Grand potential of free fermions on the bilayer triangular lattice with two types of bond at T = 1

The infinite bilayer triangular lattice has sites A and B in each cell (r₁,r₂). With a bare letter meaning cell 0, the bonds of type 1 are the translates of A–A(1,0), A–A(0,1), A–A(1,−1), B–B(1,0), B–B(0,1) and B–B(1,−1); those of type 2 are the translates of A–B. Spinless fermions hop with the one-particle matrix h, whose elements are −3 on type 1 and −1 on type 2, at zero chemical potential. With Boltzmann's constant 1, bound W = −T ln 2 − Ω, where Ω is the grand potential per site.

Bounds are rounded outwards (lower ones down, upper ones up), and the gaps between them come from the printed numbers.

Over h's eigenvalues ε, Ω = ⟨ε⟩/2 − T⟨ln 2cosh(ε/2T)⟩. So W is the mean of g(x) = ln cosh((1/2)√x) over the spectrum of x = h². As a sum of T ln(1 + x/ν²) over Matsubara frequencies ν, g has derivatives of alternating sign. The largest absolute row sum of h is 19, so x ≤ 361.

Summing the squares in a row of hᵏ gives the diagonal of h²ᵏ.
h²: 6×3² + 1² = 55; h⁴: 55² + 12×18² + 6×9² + 6×6² = 7615; h⁶: 6×414² + 324² + 163² + 12×162² + 12×81² + 12×54² + 12×27² = 1597321; h⁸: 7615² + 6×4968² + 6×3996² + 6×2808² + 6×1632² + 13×1296² + 6×972² + 12×648² + 6×486² + 24×324² + 6×108² + 6×81² = 401760703.

For k = 0, 1, …, the moments mₖ = ⟨xᵏ⟩ begin 1, 55, 7615, 1597321, 401760703, 110287048825, 31866936173425. The means of (361 − x)xᵏ begin 306, 12240, 1151694, 174872178, 34748564958, 7946688452400.

A Gauss, Radau or Lobatto rule replaces the spectrum by a few weighted nodes with the same moments up to order K, fixing none, one or both ends of x's range as nodes. The others are the roots of a polynomial that is orthogonal under the weight which vanishes at those ends. The rule integrates a Hermite interpolant of g, whose remainder has one sign, so rules with a node at 0 give lower bounds and the others upper bounds.
K = 1: Lobatto gives (306/361) g(0) + (55/361) g(361), so W ≥ 1.341.
   Gauss gives g(55), so W ≤ 3.016.
K = 2: Radau gives (918/1523) g(0) + (605/1523) g(1523/11), so W ≥ 2.061.
   Radau gives (102/107) g(40) + (5/107) g(361) ≈ 2.355 + 0.412, so W ≤ 2.767.
K = 3: Lobatto gives 0.4873 g(0) + 0.4874 g(94.09) + 0.02532 g(361) ≈ 0 + 2.026 + 0.223, so W ≥ 2.249.
   Gauss, from the roots of 85x² − 21824x + 553045, gives 0.86736 g(28.506) + 0.13264 g(228.25) ≈ 1.7184 + 0.9100, so W ≤ 2.629.
K = 4: Radau, from the roots of x² − 332.6x + 17009, gives 0.3722 g(0) + 0.5533 g(63.12) + 0.07450 g(269.5) ≈ 0 + 1.8146 + 0.5599, so W ≥ 2.374.
   Radau, from the roots of 1037x² − 201739x + 4166597, gives 0.8052 g(23.49) + 0.18025 g(171.05) + 0.01456 g(361) ≈ 1.3994 + 1.0538 + 0.1282, so W ≤ 2.582.

Gaps are relative to the last row's midpoint, W ≈ 2.48, and some odd K are skipped.
K | W ≥ | W ≤ | gap/W
5 | 2.416 | 2.543 | 5.1%
6 | 2.442 | 2.522 | 3.2%
7 | 2.456 | 2.507 | 2.1%
8 | 2.466 | 2.499 | 1.3%
10 | 2.476 | 2.491 | 0.60%
12 | 2.4800 | 2.4862 | 0.25%
14 | 2.4816 | 2.4845 | 0.12%
16 | 2.4824 | 2.4838 | 0.056%
18 | 2.48276 | 2.48337 | 0.025%
20 | 2.48293 | 2.48322 | 0.012%
These rules and 20 exact moments took 0.2 s. The high-temperature series begins with about 6.875 − 39.66 + 554.6 − 10587 ≈ −10065, with growing terms. At K = 8, knowing only x ≤ 722 gives W ≤ 2.504, and having no ceiling W ≤ 2.507, which multiply the gap by 1.2 and 1.2.

The derivatives of ½√x tanh(√x/2T) and of √x alternate too. At K = 20, the first gives the energy −3.0514 ≤ ⟨H − μN⟩ ≤ −3.0493 per site, hence for the entropy s = (⟨H − μN⟩ − Ω)/T, 0.1246 ≤ s ≤ 0.1271. The second gives −3.127 ≤ Ω ≤ −3.093 at T = 0.